Partition function of an Ising spin glass on a Möbius ladder of 8 rungs

Spins σ = ±1 on sites a to p have H = −ΣJσσ′ over 24 bonds.
J = 1: ab, ai, ap, bc, bj, cd, ck, fg, fn, go, hi, jk, lm, op
J = −1: de, dl, ef, em, gh, hp, ij, kl, mn, no
Bound ln Z at kT = 2.

Bounds are rounded outwards (lower ones down, upper ones up), and the gaps between them come from the printed numbers.

As a trial state, keep only the tree ab, bj, cd, ck, de, ef, fg, gh, hi, hp, jk, kl, mn, no, op. Correlations multiply along it, with t = tanh(1/2) = 0.4621, so the other bonds' J⟨σσ⟩ are: ai via bjkcdefgh, −t¹⁰; ap via bjkcdefgh, t¹⁰; bc via jk, t³; dl via ck, t³; em via fghpon, t⁷; fn via ghpo, −t⁵; go via hp, t³; ij via hgfedck, t⁸; lm via kcdefghpon, −t¹¹. Gibbs–Bogoliubov adds (3t³ − t⁵ + t⁷ + t⁸ − t¹¹)/T to 16 ln 2 + 15 ln cosh(1/2), so ln Z ≥ 13.032. Retuning the tree's correlations gives 13.110, with ck moving most, to 0.71.

If a random tree contains each bond with probability ρ, then H is the mean of tree models with couplings J/ρ, and convexity bounds ln Z from above. With the two trees
ab, ai, ap, bj, cd, dl, em, fg, go, hp, kl, lm, mn, no, op
ab, bc, ck, de, dl, ef, fn, gh, go, hi, ij, jk, mn, no, op
equally likely, ln Z ≤ 16 ln 2 + 6 ln cosh(1/2) + 9 ln cosh(1) ≤ 15.716. Over all 150,544 spanning trees, ρ is the effective resistance: 56/97 on ai, bj, ck, dl, em, fn, go, hp; about 0.65 on ab, ap, bc, cd, de, ef, fg, gh, hi, ij, jk, kl, lm, mn, no, op. The unrounded values give 15.460.

Any n sites can hold Σρ ≤ n − 1, and within that limit the best ρ evens out |J|/ρ. The densest part is the whole graph, with Σ|J| = 24 for 15 tree bonds. So ln Z ≤ 16 ln 2 + 15 ln cosh(4/5) ≤ 15.452, whatever the signs.

Splitting Z by the relative signs of some spins merges them into one, which feels the sum of their fields. Each line bounds one branch's ln Z with its own best ρ, after any constant ΣJσσ′/T among the merged spins.
a = h: field b − g + 2i; 15 ln 2 + ln cosh(1) + 12 ln cosh(19/24) + ln cosh(1/2) ≤ 14.374
a = −h: field b + g + 2p; 15 ln 2 + ln cosh(1) + 12 ln cosh(19/24) + ln cosh(1/2) ≤ 14.374
a = h = j: field 2b − g + i + k; 14 ln 2 + ln cosh(1) + 10 ln cosh(4/5) + 2 ln cosh(1/2) ≤ 13.2857
a = h = −j: field −g + 3i − k; 14 ln 2 + ln cosh(3/2) + 10 ln cosh(3/4) + 2 ln cosh(1/2) ≤ 13.3824
a = −h = j: field 2b + g − i + k + 2p; 14 ln 2 + 2 ln cosh(1) + 10 ln cosh(17/20) + ln cosh(1/2) ≤ 13.9382
a = −h = −j: field g + i − k + 2p; 14 ln 2 + ln cosh(1) + 10 ln cosh(4/5) + 2 ln cosh(1/2) ≤ 13.2857
a = h = j = c: field 3b + d − g + i + 2k; 13 ln 2 + ln cosh(3/2) + ln cosh(1) + 8 ln cosh(13/16) + 2 ln cosh(1/2) ≤ 12.934
a = h = j = −c: field b − d − g + i; 13 ln 2 + 8 ln cosh(3/4) + 4 ln cosh(1/2) ≤ 11.558
a = h = −j = c: field b + d − g + 3i; 13 ln 2 + ln cosh(3/2) + 8 ln cosh(3/4) + 3 ln cosh(1/2) ≤ 12.293
a = h = −j = −c: field −b − d − g + 3i − 2k; 13 ln 2 + ln cosh(3/2) + ln cosh(1) + 8 ln cosh(13/16) + 2 ln cosh(1/2) ≤ 12.934
a = −h = j = c: field 3b + d + g − i + 2k + 2p; 13 ln 2 + ln cosh(3/2) + 2 ln cosh(1) + 8 ln cosh(7/8) + ln cosh(1/2) ≤ 13.591
a = −h = j = −c: field b − d + g − i + 2p; 13 ln 2 + ln cosh(1) + 8 ln cosh(13/16) + 3 ln cosh(1/2) ≤ 12.198
a = −h = −j = c: field b + d + g + i + 2p; 13 ln 2 + ln cosh(1) + 8 ln cosh(13/16) + 3 ln cosh(1/2) ≤ 12.198
a = −h = −j = −c: field −b − d + g + i − 2k + 2p; 13 ln 2 + 2 ln cosh(1) + 8 ln cosh(7/8) + 2 ln cosh(1/2) ≤ 12.856
The table sums Z over these branches and those of further splits, giving each its own retuned tree for the lower bound. The spins are picked greedily for the upper bound, in an untimed search. Gaps are relative to ln Z − 16 ln 2, which by enumeration is 2.788.
spins merged | ln Z ≥ | ln Z ≤ | gap | time
ah | 13.302 | 15.068 | 63% | 0.1 s
ahj | 13.354 | 14.900 | 55% | 0.3 s
ahjc | 13.454 | 14.820 | 49% | 0.5 s
ahjcl | 13.554 | 14.726 | 42% | 0.8 s
ahjcle | 13.702 | 14.472 | 28% | 1 s
ahjclef | 13.799 | 14.256 | 16% | 2 s
ahjclefo | 13.871 | 13.982 | 4.0% | 1 s

Of eight rings of 4 bonds, abji, aihp, deml, efnm and fgon are frustrated. Enumeration gives the levels −18 (×4), −16 (×32), −14 (×148), −12 (×512), … and ln Z = 13.878. Bethe's choice ρ = 1 gives 13.973. At other temperatures, without branching, ln Z is bounded as follows.
T | tree ≥ | exact | reweighted ≤
8 | 11.20 | 11.28 | 11.39
4 | 11.56 | 11.83 | 12.26
1 | 19.88 | 20.56 | 25.30
1/2 | 37.44 | 37.53 | 48.72